Is there a complete gap above band 1 of a centred rectangular lattice with plane group cm?

An atom in the infinite continuum has H = −∇² + V with

V = 5 cos x sin y + 4 sin 2y.

The coordinates are the phases bᵢ·r of the conventional cell's reciprocal basis, so ∇² = ∂x² + 2∂y², with energies in units of ħ²b₁²/2m. Reciprocal vectors G = (h, j) have integer entries with h + j even, and |G|² = h² + 2j². Bound Δ = min E₂(k) − max E₁(k), over the whole Brillouin zone of the primitive cell.

Bounds are rounded outwards (lower ones down, upper ones up), and squared distances are rounded up. Percentages and bounds on Δ come from the printed numbers, unless marked “before rounding” or “by slope”.

Term by term V ≥ −(5×1 + 4×1) = −9, and subdividing the cell proves V ≥ v = −7.86. Treated as separate oscillators (uncertified), the wells give Δ ≈ 2.9.

well at (in units of π) | per primitive cell | V | curvatures κ | quanta √(2κ) | lowest level
(0, 1.69) | 1 | −7.85 | 4.12, 38.1 | 2.87, 8.73 | −2.05

Symmetry and time reversal leave 1/4 of the zone, a quadrilateral with corners Γ = (0, 0), (1, 0), (1, 1/4) and (0, 3/4), where |k|² ≤ 9/8. Plane waves up to a cutoff give upper bounds. On the rest H(k) ≥ d(G) = (|G| − |k|max)² − 7.86. If every d exceeds 0, subtracting Σ V|G⟩⟨G|V/(d) over them (Schur) gives a lower matrix, whose levels below 0 are lower bounds at every k. Where a coarse search puts the edges, the two matrices give:

G² up to | waves | least d | E₁ at (1, 0) | E₂ at (1, 0)
8 | 9 | (√11 − 1.06)² − 7.86 ≈ −2.8 | ≤ −2.15, no lower bound | ≤ 0.25, no lower bound
19 | 23 | (√24 − 1.06)² − 7.86 ≈ 6.9 | [−2.714, −2.653] | [−0.67, −0.55]
44 | 51 | (√48 − 1.06)² − 7.86 ≈ 26.6 | [−2.6776, −2.6760] | [−0.59968, −0.59889]
88 | 99 | (√96 − 1.06)² − 7.86 ≈ 68.5 | [−2.67688, −2.67687] | [−0.59938, −0.59937]

With 99 waves, the symmetry points and corners show that Δ ≤ −0.59 + 2.68 = 2.09:

k | levels for V = 0 | E₁ | E₂
Γ | 0, 3 (×4) | [−2.79, −2.78] | [−0.14, −0.13]
(1/2, 1/2) | 3/4 (×2) | [−2.73, −2.72] | [−0.44, −0.43]
(1, 0) | 1 (×2) | [−2.68, −2.67] | [−0.60, −0.59]
(1, 1/4) | 9/8 (×3) | [−2.70, −2.69] | [−0.55, −0.54]

In between, use that H(k) − |k|² is affine in k. Cut the domain into six cells and freeze the lowest state of each centre. Its energy is at least E₁ and convex in k, so the corners prove E₁ ≤ −2.42:

corners | top Ritz value there
Γ, (1/2, 0), (1/2, 1/8) | −2.68, −2.70, −2.69
Γ, (1/2, 1/8), (1/2, 1/2) | −2.60, −2.69, −2.51
Γ, (1/2, 1/2), (0, 3/4) | −2.42, −2.59, −2.44
(1/2, 0), (1, 0), (1/2, 1/8) | −2.69, −2.54, −2.68
(1/2, 1/8), (1, 0), (1, 1/4) | −2.60, −2.60, −2.62
(1/2, 1/8), (1, 1/4), (1/2, 1/2) | −2.63, −2.56, −2.62

For E₂, cut the domain afresh, and in each cell add to the lower matrix a large multiple of the projector on the centre's lowest state. That has rank one, so the least eigenvalue μ is still at most E₂. For any point c, μ − |k − c|² is concave in k, so its least value at the corners bounds the whole cell. With rounded entries this gives E₂ ≥ −0.74:

corners | μ there | c | squared distance to c | least difference
Γ, (1/2, 0), (1/2, 1/8) | −0.23, −0.45, −0.45 | (0.47, 0.06) | 0.23, 0.01, 0.01 | −0.46
Γ, (1/2, 1/8), (1/2, 1/2) | −0.23, −0.45, −0.50 | (0.34, 0.34) | 0.35, 0.12, 0.08 | −0.58
Γ, (1/2, 1/2), (0, 3/4) | −0.17, −0.55, −0.57 | (0.11, 0.51) | 0.54, 0.16, 0.13 | −0.71
(1/2, 0), (1, 0), (1/2, 1/8) | −0.46, −0.73, −0.45 | (1, 0) | 0.25, 0, 0.29 | −0.74
(1/2, 1/8), (1, 0), (1, 1/4) | −0.55, −0.64, −0.58 | (0.84, 0.06) | 0.13, 0.04, 0.10 | −0.68
(1/2, 1/8), (1, 1/4), (1/2, 1/2) | −0.47, −0.66, −0.45 | (0.88, 0.3) | 0.21, 0.02, 0.23 | −0.68

Conversely, E₁ ≥ −2.67688 at (1, 0) and E₂ ≤ −0.59937 there too, so Δ ≤ 2.07751. The slack is the distance to that, as a share of its size. Now bisect the worst cell repeatedly, each half keeping its parent's bound if that is better. Here the corner values and distances aren't rounded. For comparison, the last column uses only that √(E + 7.86) has slope at most 1 in k, with at least as many cells.

cells | max E₁ ≤ | min E₂ ≥ | Δ ≥ | slack | time | Δ ≥, by slope
2 + 2 | −2.23 | −1.16 | 1.07 | 48% | 34 ms | −4.56
6 + 6 | −2.42 | −0.73 | 1.69 | 19% | 0.1 s | −2.72
24 + 24 | −2.645 | −0.605 | 2.040 | 1.8% | 0.6 s | −0.17
100 + 100 | −2.67666 | −0.59938 | 2.07728 | 0.011% | 2.6 s | 1.12

So 2.07728 ≤ Δ ≤ 2.07751, and the gap is complete. Before rounding, the cutoff's uncertainty in the two levels behind the upper bound makes up under 1% of this interval. Discarding the cells whose bounds rule them out puts the maximum within 0.19 of (1, 0) and the minimum within 0.0021 of (1, 0), up to symmetry. The oscillator estimate is about 1.4 times the gap.

The same proof at other depths gives:

V scaled by | max E₁ | min E₂ | Δ
0.25 | [0.56, 0.57] | [0.89, 0.90] | [0.32, 0.34]
0.5 | [−0.36, −0.35] | [0.59, 0.60] | [0.94, 0.96]
0.75 | [−1.47, −1.45] | [0.08, 0.09] | [1.53, 1.56]
1 | [−2.67688, −2.67666] | [−0.59938, −0.59937] | [2.07728, 2.07751]